A spin glass with unequal bonds on the square-octagon lattice, repeating every 16 sites

The infinite square-octagon lattice consists of the integer points (x, y) with exactly one coordinate divisible by 3, with metric R² = x² + y². Spins σ = ±1 have H = −Σ J σσ′, with bonds on the pairs at R² = 1 and those at 2. The couplings have periods (6,0) and (0,6). A cell's sites are a (1,0), b (2,0), c (4,0), d (5,0), e (0,1), f (3,1), g (0,2), h (3,2), i (1,3), j (2,3), k (4,3), l (5,3), m (0,4), n (3,4), o (0,5), p (3,5). Two letters name a bond, which may cross into the next cell. Unless listed, J = 1.

Sample 1: J = −1 on ao, cf, gl, kl; J = −2 on hj; J = 2 on hk, kn, mo; J = −3 on bp; J = 3 on ae, de, eg, ij, lm, np.
Sample 2: J = −1 on ij, jn, lm, np; J = 2 on cd, cp, de, hj, hk, kn; J = 3 on bp, cf, do, gi.
Sample 3: J = −1 on bf, cp, jn, mo, np; J = −2 on de; J = 2 on cf, do, kn; J = −3 on eg; J = 3 on ab, fh, hj, hk, ij.
Sample 4: J = −1 on bf, gi, im, lm, mo, np; J = −2 on de; J = 2 on ao, hj, hk; J = −3 on ab, jn; J = 3 on ae, gl.

Bound each sample's ground-state energy per cell, E₀, over all configurations of the infinite lattice.

Per cell, E = −S + 2W, where S is the sum of the strengths |J|, and W is that sum over the broken (positive) terms. A loop with a negative product of J is frustrated: it must break a bond. If such loops are weighted so that those through each term add to at most its strength, their total weight is at most W. Those tried here repeat no letter, and loops must close in the infinite lattice.

Sample 1 has S = 42. Its shortest candidates have 4 terms (aedo, giml, hjnk), and the best weights give W ≥ 3. Breaking ao, gi, jn in every cell would pay for these, but gives cdomlknp no break. Allowing up to 8, 10 terms (6, 12 candidates) gives 7/2, 4.
The certificate puts weight 1 on hjnk; 1/2 on aedo, giml, abfhjige, cdomlknp, cdeglkhf, abpnkhjimo. So E₀ ≥ −42 + 2·4 = −34.
Setting σ = +1 only on b, f, h, k, n, p, and reversing all spins with each step of (0,6), breaks ab, do, gl, jn, so W = 4 and E₀ = −34. The shortest loops proved 75% of W. A ground state can break terms with spare strength only at zero density, and here these are ae, bf, bp, cf, cp, de, eg, ij, lm, mo, np.

Sample 2 has S = 38. Its shortest candidates have 4 terms (giml, hjnk), and the best weights give W ≥ 2. Breaking gl, jn in every cell would pay for these, but gives abfhjige no break. Allowing up to 8 terms (4 candidates) gives 3.
The certificate puts weight 1 on giml, hjnk, abfhjige. So E₀ ≥ −38 + 2·3 = −32.
Setting σ = +1 only on h, j, k, l, n breaks fh, gl, jn, so W = 3 and E₀ = −32. The shortest loops proved 67% of W. Strength is spare on ao, bp, cd, cf, cp, de, do, gi, hk, kl, kn, mo, np.

Sample 3 has S = 40. Its shortest candidates have 4 terms (aedo, hjnk), and the best weights give W ≥ 2. Breaking ae, jn in every cell would pay for these, but gives cdomlknp no break. Allowing up to 8 terms (4 candidates) gives 3.
The certificate puts weight 1 on aedo, hjnk, cdomlknp. So E₀ ≥ −40 + 2·3 = −34.
Setting σ = +1 only on a, b, e, p breaks ao, jn, mo, so W = 3 and E₀ = −34. The shortest loops proved 67% of W. Strength is spare on ab, bf, bp, cf, de, eg, fh, gi, gl, hj, hk, ij, im.

Sample 4 has S = 36. Its shortest candidates have 4 terms (aedo, bfcp, giml, hjnk), and the best weights give W ≥ 4. Breaking bf, do, gi, kn in every cell would pay for these, but gives abpnjimo no break. Allowing up to 8, 12 terms (8, 32 candidates) gives 9/2, 5.
The certificate puts weight 1 on aedo, hjnk; 1/2 on bfcp, giml, abpnjimo, abfhjige, cdeglkhf, aedcpnjhklmo. So E₀ ≥ −36 + 2·5 = −26.
Setting σ = +1 only on b, c, d, i, j, m, p breaks cf, do, hj, im, so W = 5 and E₀ = −26. The shortest loops proved 80% of W. Strength is spare on ab, ae, gl, jn.

All this took 0.2 s.